Raising a lower bound one three-body moment at a time: two C–C π bonds of cycloheptatriene with its C5–H12 bond stretched to 1.25 Å, with one electron removed

Cycloheptatriene (C₇H₈, SMILES C1=CC=CC=CC1, with its heavy atoms numbered from the left), with its C5–H12 bond stretched from 1.08 to 1.25 Å. Bond lengths in Å: C3–C4 1.35; C5–C6 1.34. We keep 4 electrons in 4 atom-centred combinations of RHF/6-31G orbitals, and freeze the other 46. They are 1 = p(C3), 2 = p(C4), 3 = p(C5), 4 = p(C6).

Let a_p and b_p remove an up and a down electron from orbital p, and E_pq = a_p†a_q + b_p†b_q. Then H = Σ h_pq E_pq + ½ Σ (pq|rs) (E_pq E_rs − δ_qr E_ps) is defined by these rounded integrals, with h_pq = h_qp and (pq|rs) = (qp|rs) = (rs|pq). Any others are set to zero. That can drop small repulsion integrals, apart from their mean field, which we add to h. With that and the rounding, this H is only a model of the active space. Energies are in millihartree.
h11 = −1025, h22 = −1156, h33 = −1173, h44 = −1027, h12 = −152, h14 = 17, h23 = −111, h24 = −1, h34 = −148
(11|11) = 589, (11|22) = 325, (11|33) = 203, (11|44) = 172, (22|22) = 598, (22|33) = 309, (22|44) = 202, (33|33) = 615, (33|44) = 329, (44|44) = 605
(12|12) = 6, (23|23) = 3, (34|34) = 6
(11|12) = −13, (11|13) = 6, (11|14) = 4, (11|23) = −3, (22|12) = −13, (22|13) = 4, (22|23) = −5, (22|24) = 7, (22|34) = −4, (33|12) = −5, (33|13) = 7, (33|23) = −5, (33|24) = 5, (33|34) = −12, (44|14) = 4, (44|23) = −3, (44|24) = 7, (44|34) = −13

Here we take one electron away, and keep the same orbitals and geometry.

E₀ is the lowest energy of this finite-basis H for N↑ = 2 up and N↓ = 1 down electrons. Write u_p = a_p†a_p and d_p = b_p†b_p for the occupations. ⟨H⟩ is linear in the moments, the expectation values of normal-ordered products, which make up the reduced density matrices (RDMs). As H is real, we can take the state to be real, so that a product and its adjoint have the same moment. Minimizing ⟨H⟩ over all values of the moments that meet a chosen set of necessary conditions is a semidefinite program, and gives a lower bound (the variational 2-RDM method, or bootstrap).

The N-representability conditions that we impose are:
- Sum rules: ⟨(N↑ − 2)X⟩ = ⟨(N↓ − 1)X⟩ = 0, where X is 1, a_p†a_q or b_p†b_q.
- Products of occupations have the moments of some probability distribution over determinants. Any other moment has the box bounds ±0.5.
- The square O†O has ⟨O†O⟩ ≥ 0 for every real combination O of the operators in a chosen basis, so that their moment matrix ⟨A†B⟩ is positive semidefinite. It has a block for each way of changing N↑ and N↓: a†a (with b†b and 1), a†b, b†a, aa, ba, bb, a†a†, a†b†, b†b†, a, b, a† and b†. Complete blocks give the P (pair), Q (hole pair) and G (particle–hole) conditions.

This H is small enough to diagonalize, so we do that first. To make a trial state, we take the main kets of the exact lowest state, and optimize and round their amplitudes. This trial state, which we don't normalize, gives an upper bound. In its kets, pq creates the singlet pair a_p†b_q† + a_q†b_p†, pp creates a_p†b_p†, and a lone p creates a_p†.
ψ = 100|12 4⟩ − 87|33 1⟩ + 86|22 4⟩ + 69|22 3⟩ − 68|33 2⟩ − 67|34 1⟩ + 60|12 3⟩ − 56|34 2⟩ + 44|23 4⟩ + 43|11 3⟩ − 43|23 1⟩ − 39|44 2⟩ + 38|11 4⟩ − 36|44 1⟩ + 34|13 4⟩ + 32|14 2⟩ − 23|22 1⟩ + 22|33 4⟩ + 10|11 2⟩ − 9|44 3⟩
Its energy is U ≈ −2978.480, and its correlation energy, counted from the determinant of its most occupied natural orbitals, is 29. The orbitals hold 0.68, 0.83, 0.84 and 0.65 electrons. By the gap we mean U minus the lower bound, and by a gain or loss a rise or fall of the lower bound.

Let T be a product that moves one or two electrons, and let Π project on a pattern of occupations of some spin orbitals that T leaves alone, its spectators. The Cauchy–Schwarz inequality gives |⟨ΠT⟩| ≤ √(⟨ΠT†T⟩⟨ΠTT†⟩), which is the condition from a 2×2 moment matrix. For T = a1†a2, say, T†T = u2(1 − u1) and TT† = u1(1 − u2). So the right side has the probabilities of the determinants that ΠT acts on and leads to, and our distribution gives both. With one spectator for a T that moves two electrons, or two for a T that moves one, the left sides for all the patterns share a single new three-body moment z: the average of T times the spectators' occupations. Each confines z to an interval, and if the intervals don't meet, the minimizer is ruled out.

We start with these operators in the basis:
Complete blocks: a†a, a†b, b†a
We also impose all these inequalities whose left sides have only one- and two-body moments: those with no spectator, and with one for a T that moves one electron, leaving out any whose ΠT vanishes on every determinant. The bound is then −2982.45.

At each step we add one three-body moment with its inequalities. A candidate's conflict is the highest lower end of its intervals minus the lowest upper end, which is never positive in a true state. We work it out for every new moment whose patterns can all occur. Where it is positive, we shortlist the moments with the largest conflicts, the best by a cheap score that uses ψ, and a few at random. We try each candidate by solving again, and keep the best. Those that we show or work through are picked afterwards: the winner, and a random sample of the others. Choices are made before rounding, and ties or very near ties are broken arbitrarily. Gains, losses and computed bounds follow from the rounded gaps, so a very small gain or loss shows as zero. Moments, matrix entries, weights and other diagnostics are each rounded from unrounded values, so they can disagree in the last digits, or show as zero when small. Numbers are computed in floating point unless they are called proved. Proved bounds are rounded outwards, and the windows between them come from the printed numbers, as do percentages. By the minimizer we mean the optimal moments, taken near their analytic centre if they aren't unique.

Step 1. The gap is 3.97. We try 17 candidates, and show 9.
The off-diagonal moments that lower the minimizer's energy most, relative to ψ, are ⟨a2†a3⟩ = 0.196 (0.184 in ψ; coefficient −222 in ⟨H⟩, counting every term with this moment), ⟨b1†b4⟩ = 0.107 (0.115 in ψ; coefficient 34 in ⟨H⟩) and ⟨a1†a4⟩ = −0.185 (−0.177 in ψ; coefficient 34 in ⟨H⟩).
The minimizer's likeliest determinants have these probabilities (and in ψ): u1u3d2 0.12 (0.11), u2u4d3 0.11 (0.11), u1u4d3 0.11 (0.11), u1u4d2 0.10 (0.11), u1u3d3 0.076 (0.080), u2u4d2 0.075 (0.078), u2u4d1 0.054 (0.049).
(a) Take T = a2†a3 and z = ⟨u4d2T⟩. The minimizer has ⟨T⟩ = 0.196 (0.184 in ψ; coefficient −222 in ⟨H⟩), ⟨u4T⟩ = 0.099 (0.092 in ψ; coefficient −6 in ⟨H⟩) and ⟨d2T⟩ = 0.068 (0.0653 in ψ; coefficient −10 in ⟨H⟩).
For u4 = 1 and d2 = 1, |z| ≤ √(0.0265 × 0.075) = 0.045.
For u4 = 1 and d2 = 0, |⟨u4T⟩ − z| ≤ √(0.0160 × 0.183) = 0.054, so 0.045 ≤ z ≤ 0.153.
For u4 = 0 and d2 = 1, |⟨d2T⟩ − z| ≤ √(0.12 × 0) = 0.000, so 0.068 ≤ z ≤ 0.068.
For u4 = 0 and d2 = 0, |⟨T⟩ − ⟨u4T⟩ − ⟨d2T⟩ + z| ≤ √(0.150 × 0.0403) = 0.078, so −0.107 ≤ z ≤ 0.049.
The conflict is 0.023, and adding z gains 0.73.
(b) Take T = b2†b3 and z = ⟨u3u4T⟩. The minimizer has ⟨T⟩ = 0.3508 (0.364 in ψ; coefficient −222 in ⟨H⟩), ⟨u3T⟩ = 0.1496 (0.155 in ψ; coefficient −10 in ⟨H⟩) and ⟨u4T⟩ = 0.2014 (0.209 in ψ; coefficient −6 in ⟨H⟩).
For u3 = 1 and u4 = 1, |z| ≤ √(0 × 0.026) = 0.0000.
For u3 = 1 and u4 = 0, |⟨u3T⟩ − z| ≤ √(0.1209 × 0.1615) = 0.1397, so 0.0099 ≤ z ≤ 0.2893.
For u3 = 0 and u4 = 1, |⟨u4T⟩ − z| ≤ √(0.2154 × 0.1795) = 0.1966, so 0.0048 ≤ z ≤ 0.3980.
For u3 = 0 and u4 = 0, |⟨T⟩ − ⟨u3T⟩ − ⟨u4T⟩ + z| ≤ √(0.025 × 0) = 0.0000, so 0.0002 ≤ z ≤ 0.0002.
The conflict is 0.0099, and adding z gains 0.56.
Other candidates:
T | spectators | conflict | gain
a1†a2 | u4, d2 | 0.0017 | 0.00
a2†a3 | u1, d3 | 0.023 | 0.75
a2†a3 | u4, d3 | 0.023 | 0.75
a1†b1†b4a4 | u3 | 0.0061 | 0.04
a1†b2†b3a4 | u2 | 0.047 | 1.85
a1†b2†b3a4 | u3 | 0.047 | 1.85
a2†b2†b3a3 | u4 | 0.034 | 1.33
We keep T = a1†b2†b3a4 with spectator u2.

Step 2. The gap is 2.116. We try 20 candidates, and show 9.
(a) Take T = a3†a4 and z = ⟨u2d3T⟩. The minimizer has ⟨T⟩ = 0.4418 (0.447 in ψ; coefficient −296 in ⟨H⟩), ⟨u2T⟩ = 0.2007 (0.2015 in ψ; coefficient −8 in ⟨H⟩) and ⟨d3T⟩ = 0.1609 (0.165 in ψ; coefficient −24 in ⟨H⟩).
For u2 = 1 and d3 = 1, |z| ≤ √(0.1124 × 0.03735) = 0.0648.
For u2 = 1 and d3 = 0, |⟨u2T⟩ − z| ≤ √(0.1395 × 0.1329) = 0.1362, so 0.0645 ≤ z ≤ 0.3369.
For u2 = 0 and d3 = 1, |⟨d3T⟩ − z| ≤ √(0.0975 × 0.08595) = 0.0915, so 0.0694 ≤ z ≤ 0.2524.
For u2 = 0 and d3 = 0, |⟨T⟩ − ⟨u2T⟩ − ⟨d3T⟩ + z| ≤ √(0.1384 × 0.1766) = 0.1563, so −0.2365 ≤ z ≤ 0.0761.
The conflict is 0.0046, and adding z gains 0.006.
(b) Take T = a2†b1†b4a3 and z = ⟨u1T⟩. The minimizer has ⟨T⟩ = 0.022 (0.014 in ψ; coefficient 0 in ⟨H⟩).
For u1 = 1, |z| ≤ √(0.049 × 0) = 0.000.
For u1 = 0, |⟨T⟩ − z| ≤ √(0 × 0.046) = 0.000, so 0.022 ≤ z ≤ 0.022.
The conflict is 0.022, and adding z gains 1.014.
Other candidates:
T | spectators | conflict | gain
a1†a4 | u2, d1 | 0.014 | 0.364
a1†a4 | u2, d4 | 0.011 | 0.292
a2†a3 | u1, d1 | 0.0071 | 0.195
a2†a3 | u4, d1 | 0.0071 | 0.195
a3†a4 | u1, d3 | 0.0045 | 0.006
a1†b1†b2a4 | u2 | 0.017 | 0.366
b3†b4 | u3, u4 | 0.0022 | 0.198
We keep T = a2†b1†b4a3 with spectator u1.

Step 3. The gap is 1.102. We try 18 candidates, and show 11.
(a) Take T = a2†a3 and z = ⟨u1d2T⟩. The minimizer has ⟨T⟩ = 0.1920 (0.184 in ψ; coefficient −222 in ⟨H⟩), ⟨u1T⟩ = 0.0970 (0.092 in ψ; coefficient −6 in ⟨H⟩) and ⟨d2T⟩ = 0.0701 (0.065 in ψ; coefficient −10 in ⟨H⟩).
For u1 = 1 and d2 = 1, |z| ≤ √(0.1030 × 0.00544) = 0.0237.
For u1 = 1 and d2 = 0, |⟨u1T⟩ − z| ≤ √(0.1579 × 0.03415) = 0.0734, so 0.0236 ≤ z ≤ 0.1704.
For u1 = 0 and d2 = 1, |⟨d2T⟩ − z| ≤ √(0.02269 × 0.0656) = 0.0386, so 0.0315 ≤ z ≤ 0.1087.
For u1 = 0 and d2 = 0, |⟨T⟩ − ⟨u1T⟩ − ⟨d2T⟩ + z| ≤ √(0.01806 × 0.1846) = 0.0577, so −0.0826 ≤ z ≤ 0.0328.
The conflict is 0.0078, and adding z gains 0.025.
(b) Take T = a2†a3 and z = ⟨u1d3T⟩. The minimizer has ⟨T⟩ = 0.1920 (0.184 in ψ; coefficient −222 in ⟨H⟩), ⟨u1T⟩ = 0.0970 (0.092 in ψ; coefficient −6 in ⟨H⟩) and ⟨d3T⟩ = 0.0666 (0.063 in ψ; coefficient −10 in ⟨H⟩).
For u1 = 1 and d3 = 1, |z| ≤ √(0.0940 × 0.02251) = 0.0460.
For u1 = 1 and d3 = 0, |⟨u1T⟩ − z| ≤ √(0.1670 × 0.01708) = 0.0534, so 0.0436 ≤ z ≤ 0.1504.
For u1 = 0 and d3 = 1, |⟨d3T⟩ − z| ≤ √(0.00461 × 0.1216) = 0.0237, so 0.0429 ≤ z ≤ 0.0903.
For u1 = 0 and d3 = 0, |⟨T⟩ − ⟨u1T⟩ − ⟨d3T⟩ + z| ≤ √(0.03615 × 0.1286) = 0.0682, so −0.0966 ≤ z ≤ 0.0398.
The conflict is 0.0038, and adding z gains 0.004.
Other candidates:
T | spectators | conflict | gain
a1†a2 | u3, d1 | 0.0036 | 0.009
a1†a2 | u3, d3 | 0.0070 | 0.001
a2†a3 | u4, d2 | 0.0079 | 0.025
a3†a4 | u2, d3 | 0.010 | 0.005
b1†b3 | u1, u3 | 0.0079 | 0.003
b1†b3 | u1, u4 | 0.0052 | 0.001
b1†b4 | u1, u4 | 0.0011 | 0.000
b2†b3 | u2, u3 | 0.0060 | 0.000
a1†b4†b3a2 | u4 | 0.010 | 0.005
We keep T = a2†a3 with spectators u1 and d2.

Step 4. The gap is 1.077. We try 19 candidates, and show 9.
The minimizer's likeliest determinants have these probabilities (and in ψ): u1u3d2 0.11 (0.11), u2u4d3 0.11 (0.11), u1u4d3 0.10 (0.11), u1u4d2 0.10 (0.11), u1u3d3 0.081 (0.080), u2u4d2 0.079 (0.078), u1u3d4 0.049 (0.048).
Take T = a2†a3 and z = ⟨u1d3T⟩. The minimizer has ⟨T⟩ = 0.1917 (0.184 in ψ; coefficient −222 in ⟨H⟩), ⟨u1T⟩ = 0.0940 (0.0921 in ψ; coefficient −6 in ⟨H⟩) and ⟨d3T⟩ = 0.0683 (0.063 in ψ; coefficient −10 in ⟨H⟩).
For u1 = 1 and d3 = 1, |z| ≤ √(0.0808 × 0.02146) = 0.0416.
For u1 = 1 and d3 = 0, |⟨u1T⟩ − z| ≤ √(0.1772 × 0.01705) = 0.0550, so 0.0390 ≤ z ≤ 0.1490.
For u1 = 0 and d3 = 1, |⟨d3T⟩ − z| ≤ √(0.00469 × 0.1112) = 0.0228, so 0.0455 ≤ z ≤ 0.0911.
For u1 = 0 and d3 = 0, |⟨T⟩ − ⟨u1T⟩ − ⟨d3T⟩ + z| ≤ √(0.03729 × 0.1420) = 0.0728, so −0.1022 ≤ z ≤ 0.0434.
The conflict is 0.0039, and adding z gains 0.091.
Other candidates:
T | spectators | conflict | gain
a1†a2 | u3, d1 | 0.0030 | 0.009
a1†a2 | u4, d1 | 0.0030 | 0.009
a1†a2 | u4, d2 | 0.0019 | 0.077
a1†a3 | u4, d1 | 0.0014 | 0.009
a2†a3 | u4, d1 | 0.0017 | 0.008
a2†b1†b3a3 | u1 | 0.0046 | 0.060
a3†b2†b4a4 | u2 | 0.0021 | 0.006
b3†b4 | u2, u4 | 0.0019 | 0.003
We keep T = a2†a3 with spectators u1 and d3.

Step 5. The gap is 0.986. We try 17 candidates, and show 7.
(a) Take T = a3†a4 and z = ⟨u1d3T⟩. The minimizer has ⟨T⟩ = 0.4430 (0.447 in ψ; coefficient −296 in ⟨H⟩), ⟨u1T⟩ = 0.2423 (0.2454 in ψ; coefficient 0 in ⟨H⟩) and ⟨d3T⟩ = 0.1627 (0.1653 in ψ; coefficient −24 in ⟨H⟩).
For u1 = 1 and d3 = 1, |z| ≤ √(0.1026 × 0.08188) = 0.0917.
For u1 = 1 and d3 = 0, |⟨u1T⟩ − z| ≤ √(0.1366 × 0.1779) = 0.1559, so 0.0864 ≤ z ≤ 0.3982.
For u1 = 0 and d3 = 1, |⟨d3T⟩ − z| ≤ √(0.1105 × 0.04232) = 0.0684, so 0.0943 ≤ z ≤ 0.2311.
For u1 = 0 and d3 = 0, |⟨T⟩ − ⟨u1T⟩ − ⟨d3T⟩ + z| ≤ √(0.1416 × 0.1264) = 0.1338, so −0.1718 ≤ z ≤ 0.0958.
The conflict is 0.0026, and adding z gains 0.159.
(b) Take T = b1†b2 and z = ⟨u1u3T⟩. The minimizer has ⟨T⟩ = 0.2145 (0.2115 in ψ; coefficient −304 in ⟨H⟩), ⟨u1T⟩ = 0.0906 (0.0897 in ψ; coefficient −26 in ⟨H⟩) and ⟨u3T⟩ = 0.1086 (0.1068 in ψ; coefficient −10 in ⟨H⟩).
For u1 = 1 and u3 = 1, |z| ≤ √(0.1156 × 0.01466) = 0.0412.
For u1 = 1 and u3 = 0, |⟨u1T⟩ − z| ≤ √(0.1088 × 0.02189) = 0.0488, so 0.0418 ≤ z ≤ 0.1394.
For u1 = 0 and u3 = 1, |⟨u3T⟩ − z| ≤ √(0.0699 × 0.05887) = 0.0641, so 0.0445 ≤ z ≤ 0.1727.
For u1 = 0 and u3 = 0, |⟨T⟩ − ⟨u1T⟩ − ⟨u3T⟩ + z| ≤ √(0.0802 × 0.04452) = 0.0598, so −0.0751 ≤ z ≤ 0.0445.
The conflict is 0.0033, and adding z gains 0.012.
Other candidates:
T | spectators | conflict | gain
a1†a2 | u4, d1 | 0.0045 | 0.020
a1†a4 | u2, d1 | 0.0061 | 0.070
b1†b2 | u1, u4 | 0.0050 | 0.038
a3†b1†b2a4 | u1 | 0.0022 | 0.009
b3†b4 | u2, u4 | 0.0010 | 0.002
We keep T = a3†a4 with spectators u1 and d3.

Step 6. The gap is 0.827. We try 15 candidates, and show 8.
(a) Take T = a1†a2 and z = ⟨u3d2T⟩. The minimizer has ⟨T⟩ = 0.4434 (0.4459 in ψ; coefficient −304 in ⟨H⟩), ⟨u3T⟩ = 0.2043 (0.2053 in ψ; coefficient −10 in ⟨H⟩) and ⟨d2T⟩ = 0.1663 (0.16660 in ψ; coefficient −26 in ⟨H⟩).
For u3 = 1 and d2 = 1, |z| ≤ √(0.04225 × 0.1188) = 0.0708.
For u3 = 1 and d2 = 0, |⟨u3T⟩ − z| ≤ √(0.1269 × 0.1426) = 0.1345, so 0.0698 ≤ z ≤ 0.3388.
For u3 = 0 and d2 = 1, |⟨d2T⟩ − z| ≤ √(0.08385 × 0.1004) = 0.0918, so 0.0745 ≤ z ≤ 0.2581.
For u3 = 0 and d2 = 0, |⟨T⟩ − ⟨u3T⟩ − ⟨d2T⟩ + z| ≤ √(0.1668 × 0.1393) = 0.1524, so −0.2252 ≤ z ≤ 0.0796.
The conflict is 0.0037, and adding z gains 0.356.
(b) Take T = b3†b4 and z = ⟨u1u4T⟩. The minimizer has ⟨T⟩ = 0.19898 (0.19885 in ψ; coefficient −296 in ⟨H⟩), ⟨u1T⟩ = 0.11425 (0.1150 in ψ; coefficient 0 in ⟨H⟩) and ⟨u4T⟩ = 0.08121 (0.0820 in ψ; coefficient −26 in ⟨H⟩).
For u1 = 1 and u4 = 1, |z| ≤ √(0.01149 × 0.1084) = 0.03529.
For u1 = 1 and u4 = 0, |⟨u1T⟩ − z| ≤ √(0.06078 × 0.09886) = 0.07752, so 0.03673 ≤ z ≤ 0.19177.
For u1 = 0 and u4 = 1, |⟨u4T⟩ − z| ≤ √(0.01874 × 0.1097) = 0.04534, so 0.03587 ≤ z ≤ 0.12655.
For u1 = 0 and u4 = 0, |⟨T⟩ − ⟨u1T⟩ − ⟨u4T⟩ + z| ≤ √(0.03351 × 0.04953) = 0.04074, so −0.04426 ≤ z ≤ 0.03722.
The conflict is 0.00144, and adding z gains 0.012.
Other candidates:
T | spectators | conflict | gain
a1†a4 | u3, d1 | 0.0040 | 0.025
b1†b2 | u1, u3 | 0.0035 | 0.011
b1†b2 | u2, u4 | 0.0043 | 0.023
b3†b4 | u2, u3 | 0.0020 | 0.007
b3†b4 | u2, u4 | 0.0026 | 0.005
a2†b4†b1a3 | u4 | 0.00057 | 0.018
We keep T = a1†a2 with spectators u3 and d2.

Step 7. The gap is 0.471. We try 18 candidates, and show 10.
The minimizer's likeliest determinants have these probabilities (and in ψ): u1u3d2 0.11 (0.11), u1u4d3 0.11 (0.11), u1u4d2 0.11 (0.11), u2u4d3 0.11 (0.11), u1u3d3 0.079 (0.080), u2u4d2 0.078 (0.078), u1u3d4 0.057 (0.048).
Take T = a1†a2 and z = ⟨u4d4T⟩. The minimizer has ⟨T⟩ = 0.4448 (0.4459 in ψ; coefficient −304 in ⟨H⟩), ⟨u4T⟩ = 0.2399 (0.2406 in ψ; coefficient 0 in ⟨H⟩) and ⟨d4T⟩ = 0.0541 (0.0547 in ψ; coefficient 0 in ⟨H⟩).
For u4 = 1 and d4 = 1, |z| ≤ √(0.0261 × 0.00332) = 0.0093.
For u4 = 1 and d4 = 0, |⟨u4T⟩ − z| ≤ √(0.2249 × 0.2382) = 0.2315, so 0.0084 ≤ z ≤ 0.4714.
For u4 = 0 and d4 = 1, |⟨d4T⟩ − z| ≤ √(0.02394 × 0.0572) = 0.0370, so 0.0171 ≤ z ≤ 0.0911.
For u4 = 0 and d4 = 0, |⟨T⟩ − ⟨u4T⟩ − ⟨d4T⟩ + z| ≤ √(0.1462 × 0.2021) = 0.1719, so −0.3227 ≤ z ≤ 0.0211.
The conflict is 0.0078, and adding z gains 0.002.
Other candidates:
T | spectators | conflict | gain
a3†a4 | u1, d4 | 0.011 | 0.008
b1†b2 | u1, u3 | 0.0056 | 0.008
b1†b2 | u1, u4 | 0.0067 | 0.036
a1†b1†b3a4 | u3 | 0.0028 | 0.003
a3†b1†b2a4 | u1 | 0.0046 | 0.001
b3†b4 | u1, u4 | 0.012 | 0.024
b3†b4 | u2, u4 | 0.013 | 0.006
a1†b4†b3a2 | u4 | 0.014 | 0.002
a3†b4†b2a4 | u1 | 0.00060 | 0.000
We keep T = b1†b2 with spectators u1 and u4.

Step 8. The gap is 0.435. We try 17 candidates, and show 11.
(a) Take T = b3†b4 and z = ⟨u1u4T⟩. The minimizer has ⟨T⟩ = 0.1987 (0.19885 in ψ; coefficient −296 in ⟨H⟩), ⟨u1T⟩ = 0.1142 (0.1150 in ψ; coefficient 0 in ⟨H⟩) and ⟨u4T⟩ = 0.0816 (0.0820 in ψ; coefficient −26 in ⟨H⟩).
For u1 = 1 and u4 = 1, |z| ≤ √(0.01039 × 0.1084) = 0.0336.
For u1 = 1 and u4 = 0, |⟨u1T⟩ − z| ≤ √(0.06168 × 0.0999) = 0.0785, so 0.0357 ≤ z ≤ 0.1927.
For u1 = 0 and u4 = 1, |⟨u4T⟩ − z| ≤ √(0.02000 × 0.1108) = 0.0471, so 0.0345 ≤ z ≤ 0.1287.
For u1 = 0 and u4 = 0, |⟨T⟩ − ⟨u1T⟩ − ⟨u4T⟩ + z| ≤ √(0.03107 × 0.0486) = 0.0389, so −0.0418 ≤ z ≤ 0.0360.
The conflict is 0.0021, and adding z gains 0.040.
(b) Take T = a1†b4†b3a2 and z = ⟨u3T⟩. The minimizer has ⟨T⟩ = 0.0860 (0.0865 in ψ; coefficient 0 in ⟨H⟩).
For u3 = 1, |z| ≤ √(0.04857 × 0.0507) = 0.0496.
For u3 = 0, |⟨T⟩ − z| ≤ √(0.1055 × 0.01039) = 0.0331, so 0.0529 ≤ z ≤ 0.1191.
The conflict is 0.0033, and adding z gains 0.024.
Other candidates:
T | spectators | conflict | gain
a1†a4 | u2, d1 | 0.0016 | 0.017
a3†a4 | u1, d4 | 0.0018 | 0.034
a3†a4 | u2, d4 | 0.0018 | 0.034
b1†b2 | u1, u3 | 0.00059 | 0.024
a1†b1†b2a4 | u3 | 0.0027 | 0.044
a2†b2†b4a3 | u4 | 0.0020 | 0.015
b3†b4 | u2, u3 | 0.0024 | 0.015
b3†b4 | u2, u4 | 0.0029 | 0.028
a1†b4†b3a2 | u4 | 0.0033 | 0.024
We keep T = a1†b1†b2a4 with spectator u3.

Step 9. The gap is 0.391. We try 16 candidates, and show 11.
(a) Take T = b3†b4 and z = ⟨u1u4T⟩. The minimizer has ⟨T⟩ = 0.20056 (0.1988 in ψ; coefficient −296 in ⟨H⟩), ⟨u1T⟩ = 0.11508 (0.11499 in ψ; coefficient 0 in ⟨H⟩) and ⟨u4T⟩ = 0.08222 (0.08203 in ψ; coefficient −26 in ⟨H⟩).
For u1 = 1 and u4 = 1, |z| ≤ √(0.01110 × 0.1082) = 0.03466.
For u1 = 1 and u4 = 0, |⟨u1T⟩ − z| ≤ √(0.06163 × 0.1011) = 0.07894, so 0.03614 ≤ z ≤ 0.19402.
For u1 = 0 and u4 = 1, |⟨u4T⟩ − z| ≤ √(0.01967 × 0.1115) = 0.04683, so 0.03539 ≤ z ≤ 0.12905.
For u1 = 0 and u4 = 0, |⟨T⟩ − ⟨u1T⟩ − ⟨u4T⟩ + z| ≤ √(0.03255 × 0.04842) = 0.03970, so −0.04296 ≤ z ≤ 0.03644.
The conflict is 0.00148, and adding z gains 0.035.
(b) Take T = a1†b3†b4a4 and z = ⟨u3T⟩. The minimizer has ⟨T⟩ = −0.0296 (−0.0261 in ψ; coefficient 0 in ⟨H⟩).
For u3 = 1, |z| ≤ √(0.000708 × 0.080) = 0.0075.
For u3 = 0, |⟨T⟩ − z| ≤ √(0.01897 × 0.0210) = 0.0200, so −0.0496 ≤ z ≤ −0.0096.
The conflict is 0.0021, and adding z gains 0.030.
Other candidates:
T | spectators | conflict | gain
a1†a4 | u2, d4 | 0.0012 | 0.012
a1†a4 | u3, d4 | 0.0012 | 0.012
b1†b2 | u1, u3 | 0.00045 | 0.017
a1†b1†b3a2 | u3 | 0.00040 | 0.002
a2†b2†b4a3 | u1 | 0.0032 | 0.048
a2†b2†b4a3 | u4 | 0.0032 | 0.048
b3†b4 | u3, u4 | 0.00063 | 0.039
a1†b4†b3a2 | u3 | 0.0029 | 0.018
a1†b4†b3a2 | u4 | 0.0029 | 0.018
We keep T = a2†b2†b4a3 with spectator u1.

Step 10. The gap is 0.343. We try 17 candidates, and show 10.
The minimizer's likeliest determinants have these probabilities (and in ψ): u1u3d2 0.11 (0.11), u1u4d3 0.11 (0.11), u2u4d3 0.11 (0.11), u1u4d2 0.11 (0.11), u1u3d3 0.080 (0.080), u2u4d2 0.077 (0.078), u2u3d2 0.051 (0.050).
(a) Take T = a3†b2†b4a4 and z = ⟨u2T⟩. The minimizer has ⟨T⟩ = 0.06770 (0.06787 in ψ; coefficient 0 in ⟨H⟩).
For u2 = 1, |z| ≤ √(0.01846 × 0.05073) = 0.03060.
For u2 = 0, |⟨T⟩ − z| ≤ √(0.01120 × 0.1115) = 0.03534, so 0.03236 ≤ z ≤ 0.10304.
The conflict is 0.00176, and adding z gains 0.018.
(b) Take T = b3†b4 and z = ⟨u1u4T⟩. The minimizer has ⟨T⟩ = 0.19940 (0.1988 in ψ; coefficient −296 in ⟨H⟩), ⟨u1T⟩ = 0.11460 (0.1150 in ψ; coefficient 0 in ⟨H⟩) and ⟨u4T⟩ = 0.08176 (0.08203 in ψ; coefficient −26 in ⟨H⟩).
For u1 = 1 and u4 = 1, |z| ≤ √(0.01120 × 0.1077) = 0.03473.
For u1 = 1 and u4 = 0, |⟨u1T⟩ − z| ≤ √(0.06070 × 0.1009) = 0.07826, so 0.03634 ≤ z ≤ 0.19286.
For u1 = 0 and u4 = 1, |⟨u4T⟩ − z| ≤ √(0.01931 × 0.1115) = 0.04640, so 0.03536 ≤ z ≤ 0.12816.
For u1 = 0 and u4 = 0, |⟨T⟩ − ⟨u1T⟩ − ⟨u4T⟩ + z| ≤ √(0.03253 × 0.04816) = 0.03958, so −0.04262 ≤ z ≤ 0.03654.
The conflict is 0.00161, and adding z gains 0.032.
Other candidates:
T | spectators | conflict | gain
a1†a4 | u2, d4 | 0.00060 | 0.006
a3†a4 | u1, d4 | 0.0011 | 0.022
b1†b2 | u1, u2 | 0.00049 | 0.025
a2†b1†b3a3 | u4 | 0.00087 | 0.007
b3†b4 | u2, u3 | 0.0019 | 0.014
b3†b4 | u3, u4 | 0.00051 | 0.031
a1†b4†b3a2 | u3 | 0.0031 | 0.031
a1†b4†b3a2 | u4 | 0.0031 | 0.031
We keep T = b3†b4 with spectators u1 and u4.

Step 11. The gap is 0.311. We try 19 candidates, and show 7.
(a) Take T = a3†b2†b1a4 and z = ⟨u1T⟩. The minimizer has ⟨T⟩ = 0.09312 (0.0913 in ψ; coefficient 0 in ⟨H⟩).
For u1 = 1, |z| ≤ √(0.01518 × 0.1124) = 0.04131.
For u1 = 0, |⟨T⟩ − z| ≤ √(0.05049 × 0.05033) = 0.05041, so 0.04271 ≤ z ≤ 0.14353.
The conflict is 0.00140, and adding z gains 0.034.
(b) Take T = a1†b3†b4a4 and z = ⟨u2T⟩. The minimizer has ⟨T⟩ = −0.02830 (−0.0261 in ψ; coefficient 0 in ⟨H⟩).
For u2 = 1, |z| ≤ √(0.01568 × 0.02083) = 0.01807.
For u2 = 0, |⟨T⟩ − z| ≤ √(0.000869 × 0.08016) = 0.00835, so −0.03665 ≤ z ≤ −0.01995.
The conflict is 0.00188, and adding z gains 0.046.
Other candidates:
T | spectators | conflict | gain
a3†a4 | u1, d2 | 0.00030 | 0.015
a3†a4 | u2, d2 | 0.00030 | 0.015
a3†a4 | u2, d4 | 0.00034 | 0.008
a1†b3†b4a4 | u3 | 0.0019 | 0.046
a1†b4†b3a2 | u3 | 0.0014 | 0.030
We keep T = a1†b3†b4a4 with spectator u2.

Step 12. The gap is 0.265. We try 15 candidates, and show 9.
(a) Take T = a1†a2 and z = ⟨u3d1T⟩. The minimizer has ⟨T⟩ = 0.44482 (0.4459 in ψ; coefficient −304 in ⟨H⟩), ⟨u3T⟩ = 0.20467 (0.2053 in ψ; coefficient −10 in ⟨H⟩) and ⟨d1T⟩ = 0.05526 (0.0548 in ψ; coefficient −26 in ⟨H⟩).
For u3 = 1 and d1 = 1, |z| ≤ √(0.03749 × 0.01965) = 0.02714.
For u3 = 1 and d1 = 0, |⟨u3T⟩ − z| ≤ √(0.1320 × 0.2406) = 0.17821, so 0.02646 ≤ z ≤ 0.38288.
For u3 = 0 and d1 = 1, |⟨d1T⟩ − z| ≤ √(0.05034 × 0.01522) = 0.02768, so 0.02758 ≤ z ≤ 0.08294.
For u3 = 0 and d1 = 0, |⟨T⟩ − ⟨u3T⟩ − ⟨d1T⟩ + z| ≤ √(0.2011 × 0.2255) = 0.21295, so −0.39784 ≤ z ≤ 0.02806.
The conflict is 0.00044, and adding z gains 0.011.
(b) Take T = b3†b4 and z = ⟨u3u4T⟩. The minimizer has ⟨T⟩ = 0.19849 (0.1988 in ψ; coefficient −296 in ⟨H⟩), ⟨u3T⟩ = 0.10490 (0.1043 in ψ; coefficient −24 in ⟨H⟩) and ⟨u4T⟩ = 0.08133 (0.0820 in ψ; coefficient −26 in ⟨H⟩).
For u3 = 1 and u4 = 1, |z| ≤ √(0.000926 × 0.00529) = 0.00221.
For u3 = 1 and u4 = 0, |⟨u3T⟩ − z| ≤ √(0.08152 × 0.1282) = 0.10223, so 0.00267 ≤ z ≤ 0.20713.
For u3 = 0 and u4 = 1, |⟨u4T⟩ − z| ≤ √(0.02932 × 0.2137) = 0.07916, so 0.00217 ≤ z ≤ 0.16049.
For u3 = 0 and u4 = 0, |⟨T⟩ − ⟨u3T⟩ − ⟨u4T⟩ + z| ≤ √(0.01099 × 0.02058) = 0.01504, so −0.02730 ≤ z ≤ 0.00278.
The conflict is 0.00046, and adding z gains 0.023.
Other candidates:
T | spectators | conflict | gain
a3†a4 | u1, d4 | 0.00039 | 0.011
a3†a4 | u2, d4 | 0.00039 | 0.011
b1†b2 | u1, u3 | 0.00068 | 0.033
a2†b1†b3a3 | u1 | 0.0015 | 0.014
a3†b2†b1a4 | u1 | 0.0014 | 0.035
a3†b2†b1a4 | u2 | 0.0014 | 0.035
b3†b4 | u2, u4 | 0.00051 | 0.025
We keep T = a3†b2†b1a4 with spectator u1.

With 12 three-body moments, the bound is −2978.710 and the gap is 0.230. We stop here to keep the program small. This is what each of the earlier moments is now worth:
T | spectators | gain when added | loss if removed now
a1†b2†b3a4 | u2 | 1.85 | 0.082
a2†b1†b4a3 | u1 | 1.014 | 0.031
a2†a3 | u1, d2 | 0.025 | 0.450
a2†a3 | u1, d3 | 0.091 | 0.509
a3†a4 | u1, d3 | 0.159 | 0.384
a1†a2 | u3, d2 | 0.356 | 0.254
b1†b2 | u1, u4 | 0.036 | 0.023
a1†b1†b2a4 | u3 | 0.044 | 0.128
a2†b2†b4a3 | u1 | 0.048 | 0.013
b3†b4 | u1, u4 | 0.032 | 0.098
a1†b3†b4a4 | u2 | 0.046 | 0.047
Adding all the 228 other such moments whose patterns can all occur would leave a gap of 0.041.
For comparison, complete P, Q and G conditions with our distribution over determinants but none of these inequalities would leave a gap of 0.046. Adding the T1 and T2 conditions as well, ⟨O†O + OO†⟩ ≥ 0 for every cubic O, would leave 0.010.

The sum-of-squares certificate for the conditions that we chose, rounded to rational numbers and verified in exact arithmetic, proves E₀ ≥ −2978.710.

With the trial state, we have proved −2978.710 ≤ E₀ ≤ −2978.480, a window of 0.230, or 0.79% of ψ's correlation energy. Our earlier diagonalization gave E₀ ≈ −2978.490, so the lower bound is off by 0.220 and the upper by 0.010.